Intermediate Hamiltonians for a wine-bottle well

In the continuum in three dimensions, H = −∇² + V(r) (ħ = 1, mass ½), with V(r) = −3(1 + 2r²)e^(−r²). Bound the lowest level E with ℓ = 0, by splitting off a solvable Coulomb Hamiltonian H₀ and projecting the rest on N functions. Errors, in brackets, are relative to the binding energy.

Bounds are rounded outwards (lower ones down, upper ones up), and the Sturmians' κ and Z in the safe direction. Errors come from the printed numbers.

Write H = H₀ + W with W > 0. By Cauchy–Schwarz, W ≥ Σ|i⟩(B⁻¹)ᵢⱼ⟨j| for any N functions, where Bᵢⱼ = ⟨i|1/W|j⟩. Bazley takes H₀'s lowest eigenstates, so the levels are bounded below by those of an N×N matrix, but capped at the first level of H₀ that is left out. Ritz's upper bound uses ⟨i|W|j⟩ in place of B⁻¹. Integrals and eigenvalues are enclosed in interval arithmetic, and errors are measured from the middle of a validated node count's interval. The tables give that matrix's lowest eigenvalue, the cap, and the resulting bounds.

For ℓ = 0, −1.20038 < E < −1.20037. The base potential −3.6/r leaves W = 3.6/r + (−3 − 6r²)e^(−r²). H₀'s levels begin −3.24, −0.81 and −0.36, and its first two reduced radial functions are r e^(−9r/5) and (1 − 9r/10)r e^(−9r/10). In the first, ⟨1/W⟩ ≈ 1.3325632, whose inverse 0.750433 replaces ⟨W⟩ ≈ 3.42027. For N = 2, with normalized functions, B ≈ [[1.332563, −0.1000984], [−0.1000984, 0.9971554]] and B⁻¹ ≈ [[0.756135, 0.0759038], [0.0759038, 1.01047]].
N | matrix's lowest | cap | lower | Ritz
1 | −2.490 | −0.81 | −2.49 (107%) | 0.19 (116%)
2 | −2.486 | −0.36 | −2.49 (107%) | −0.51 (58%)
3 | −2.484 | −0.2025 | −2.49 (107%) | −0.55 (54%)
4 | −2.483 | −0.1296 | −2.49 (107%) | −0.56 (53%)
6 | −2.483 | −81/1225 | −2.49 (107%) | −0.57 (53%)

The deeper base −15/r, tuned for N = 6, has the levels −56.25, −225/16 and −6.25. In its lowest state, ⟨1/W⟩ ≈ 0.014176005, whose inverse 70.5417 replaces ⟨W⟩ ≈ 109.368. For N = 2, with normalized functions, B ≈ [[0.0141760, −0.00594605], [−0.00594605, 0.0655049]] and B⁻¹ ≈ [[73.3339, 6.65671], [6.65671, 15.8703]].
N | matrix's lowest | cap | lower | Ritz
1 | 14.29 | −225/16 | −14.1 (1070%) | 53.2 (4530%)
2 | −0.686 | −6.25 | −6.25 (421%) | 0.20 (117%)
3 | −1.2498 | −225/64 | −3.52 (193%) | −1.148 (4.4%)
4 | −1.2499 | −9/4 | −2.25 (87%) | −1.150 (4.2%)
6 | −1.2504 | −225/196 | −1.251 (4.2%) | −1.158 (3.5%)
The cap sets the lower bound on E at N = 1, 2, 3 and 4.

Bound Coulomb states are not complete, but the Sturmians Sₙ, which are r e^(−κr) times Laguerre polynomials orthonormal in the weight 1/r, are. With a base −Z/r, they make H₀ + κ² diagonal, with entries 2κ(n + 1) − Z for n = 0, 1, …. Projecting W on Sₙ/r then proves E ≥ −κ² if that diagonal plus B⁻¹ is positive, and no omitted entry is negative. Any Z ≥ 3.4 keeps W positive, and Z is taken about as large as the omitted entries allow. The Ritz column uses its own κ, at which −κ² is its result. For N = 1, κ = 1.194 and Z = 4.7 give the entries −2.312 and 0.076, and B⁻¹ ≈ 2.31291 lifts the first to 0.00091. For N = 2, κ = 1.12 and Z = 6.7 give the entries −4.46, −2.22 and 0.02. Then B ≈ [[0.22395365, −0.0073811710], [−0.0073811710, 0.17666609]], and the sum [[0.0113668, 0.186815], [0.186815, 3.44820]] has determinant 0.0043.
N | κ | Z | lower | Sturmian Ritz | time
1 | 1.194 | 4.7 | −1.43 (19%) | −1.02 (15%) | 80 ms
2 | 1.12 | 6.7 | −1.255 (4.6%) | −1.02 (15%) | 0.2 s
3 | 1.1034 | 8.8 | −1.218 (1.5%) | −1.119 (6.8%) | 0.5 s
4 | 1.0998 | 10.9 | −1.2096 (0.77%) | −1.181 (1.6%) | 0.9 s
6 | 1.0969 | 15 | −1.2032 (0.24%) | −1.189 (0.95%) | 1.1 s
From below, three Sturmians beat the best result with six bound states.